Testing the harmonic approximation for a sech-type well on the line

(a) A particle on the line has H = −d²/dx² + V with V = −4 sech²x − 20 sech⁴x + 10 sech⁶x (ħ²/2m = 1). E₀ is its lowest energy. Let C be the estimate of E₀ from the harmonic approximation at the minimum of V. Prove or refute the claim E₀ ≥ C.
(b) As in (a), with V = −4 sech²x − 36 sech⁴x + 10 sech⁶x.
(c) As in (a), with V = −4 sech²x − 60 sech⁴x + 10 sech⁶x.

Bounds are rounded outwards (lower ones down, upper ones up), and in the proof C is rounded towards E₀. Gaps and percentages come from the rounded numbers as printed.

(a) The ground state has no node, so work among even states. Put y = sech²x ∈ (0, 1], so that y′ = −2y tanh x, tanh²x = 1 − y and V = −4y − 20y² + 10y³.

V is least at x = 0, where V ≈ −14 + 14x², a 1-dimensional oscillator. So C = −14 + √14 > −10.259.

The state ψ = (sech x)^a has ⟨yⁿ⁺¹⟩/⟨yⁿ⟩ = 2(a + n)/(2a + 2n + 1), and kinetic energy a²/(2a + 1). So ⟨H⟩ = a²/(2a + 1) − 8a/(2a + 1) − 80a(a + 1)/((2a + 1)(2a + 3)) + 80a(a + 1)(a + 2)/((2a + 1)(2a + 3)(2a + 5)), which has a minimum near a = 3.57, and a = 4 gives E₀ ≤ 16/9 − 32/9 − 1600/99 + 3200/429 = −4496/429 < −10.480. That is less than C, so the claim is false.

A valid lower bound. For real W(x), integrating ‖ψ′ + Wψ‖² by parts gives H = A†A + U, with A = d/dx + W and U = V + W′ − W². As A†A ≥ 0, E₀ ≥ inf U, and a number lies under U if the difference can be written with no negative term. With W = (a + by) tanh x, U = −a² + (a² − 2ab + a − 2b − 4)y + (2ab − b² + 3b − 20)y² + (b² + 10)y³, and inf U is largest near a = 3.26 and b = 0.209. For W = (13/4 + y/4) tanh x,
  W′ = 11y/4 + 3y²/4 and W² = 169/16 − 143y/16 − 25y²/16 − y³/16
  U = −169/16 + 123y/16 − 283y²/16 + 161y³/16
  U + 213/20 = 7/80 + 123y/16 − 283y²/16 + 161y³/16 = (161/16)y(y − 283/322)² + (7/80 − 877y/10304) ≥ 0
so E₀ ≥ −213/20 = −10.65.

So −10.650 ≤ E₀ ≤ −10.480, a gap of 4.9% of the zero-point energy (3.50). Numerically (uncertified) E₀ ≈ −10.5008. On the same scale the lower bound misses it by 4.3%, and the upper by 0.59%. C ≈ −10.2583 lies above the numerical E₀ by 6.9% of that scale.

(b) Put y = sech²x ∈ (0, 1], so that y′ = −2y tanh x, tanh²x = 1 − y and V = −4y − 36y² + 10y³.

V is least at x = 0, where V ≈ −30 + 46x², a 1-dimensional oscillator. So C = −30 + √46 > −23.2177.

The state ψ = (sech x)^a has ⟨yⁿ⁺¹⟩/⟨yⁿ⟩ = 2(a + n)/(2a + 2n + 1), and kinetic energy a²/(2a + 1). So ⟨H⟩ = a²/(2a + 1) − 8a/(2a + 1) − 144a(a + 1)/((2a + 1)(2a + 3)) + 80a(a + 1)(a + 2)/((2a + 1)(2a + 3)(2a + 5)), which has a minimum near a = 6.02, and a = 6 gives E₀ ≤ 36/13 − 48/13 − 2016/65 + 1792/221 = −26332/1105 < −23.8298. That is less than C, so the claim is false.

A valid lower bound. With W = (a + by) tanh x, U = −a² + (a² − 2ab + a − 2b − 4)y + (2ab − b² + 3b − 36)y² + (b² + 10)y³, and inf U is largest near a = 4.89 and b = 1.25. For W = (29/6 + 4y/3) tanh x,
  W′ = 13y/6 + 4y² and W² = 841/36 − 377y/36 − 100y²/9 − 16y³/9
  U = −841/36 + 311y/36 − 188y²/9 + 106y³/9
  U + 359/15 = 103/180 + 311y/36 − 188y²/9 + 106y³/9 = (y − 11/12)²(8653/12744 + 106y/9) + (35/1416)(y − 47/180)² ≥ 0
so E₀ ≥ −359/15 > −23.9334.

So −23.9334 ≤ E₀ ≤ −23.8298, a gap of 1.7% of the zero-point energy (6.17). Numerically (uncertified) E₀ ≈ −23.83116. On the same scale the lower bound misses it by 1.7%, and the upper by 0.022%. C ≈ −23.21767 lies above the numerical E₀ by 9.9% of that scale.

(c) Put y = sech²x ∈ (0, 1], so that y′ = −2y tanh x, tanh²x = 1 − y and V = −4y − 60y² + 10y³.

V is least at x = 0, where V ≈ −54 + 94x², a 1-dimensional oscillator. So C = −54 + √94 > −44.305.

The state ψ = (sech x)^a has ⟨yⁿ⁺¹⟩/⟨yⁿ⟩ = 2(a + n)/(2a + 2n + 1), and kinetic energy a²/(2a + 1). So ⟨H⟩ = a²/(2a + 1) − 8a/(2a + 1) − 240a(a + 1)/((2a + 1)(2a + 3)) + 80a(a + 1)(a + 2)/((2a + 1)(2a + 3)(2a + 5)), which has a minimum near a = 8.72, and a = 9 gives E₀ ≤ 81/19 − 72/19 − 7200/133 + 26400/3059 < −45.031. That is less than C, so the claim is false.

A valid lower bound. With W = (a + by) tanh x, U = −a² + (a² − 2ab + a − 2b − 4)y + (2ab − b² + 3b − 60)y² + (b² + 10)y³, and inf U is largest near a = 6.72 and b = 2.22. For W = (67/10 + 11y/5) tanh x,
  W′ = 23y/10 + 33y²/5 and W² = 4489/100 − 1541y/100 − 616y²/25 − 121y³/25
  U = −4489/100 + 1371y/100 − 719y²/25 + 371y³/25
  U + 1128/25 = 23/100 + 1371y/100 − 719y²/25 + 371y³/25 = (371/25)y(y − 719/742)² + (23/100 − 416y/1855) ≥ 0
so E₀ ≥ −1128/25 = −45.12.

So −45.120 ≤ E₀ ≤ −45.031, a gap of 0.99% of the zero-point energy (8.96). Numerically (uncertified) E₀ ≈ −45.0374. On the same scale the lower bound misses it by 0.92%, and the upper by 0.071%. C ≈ −44.3046 lies above the numerical E₀ by 8.2% of that scale.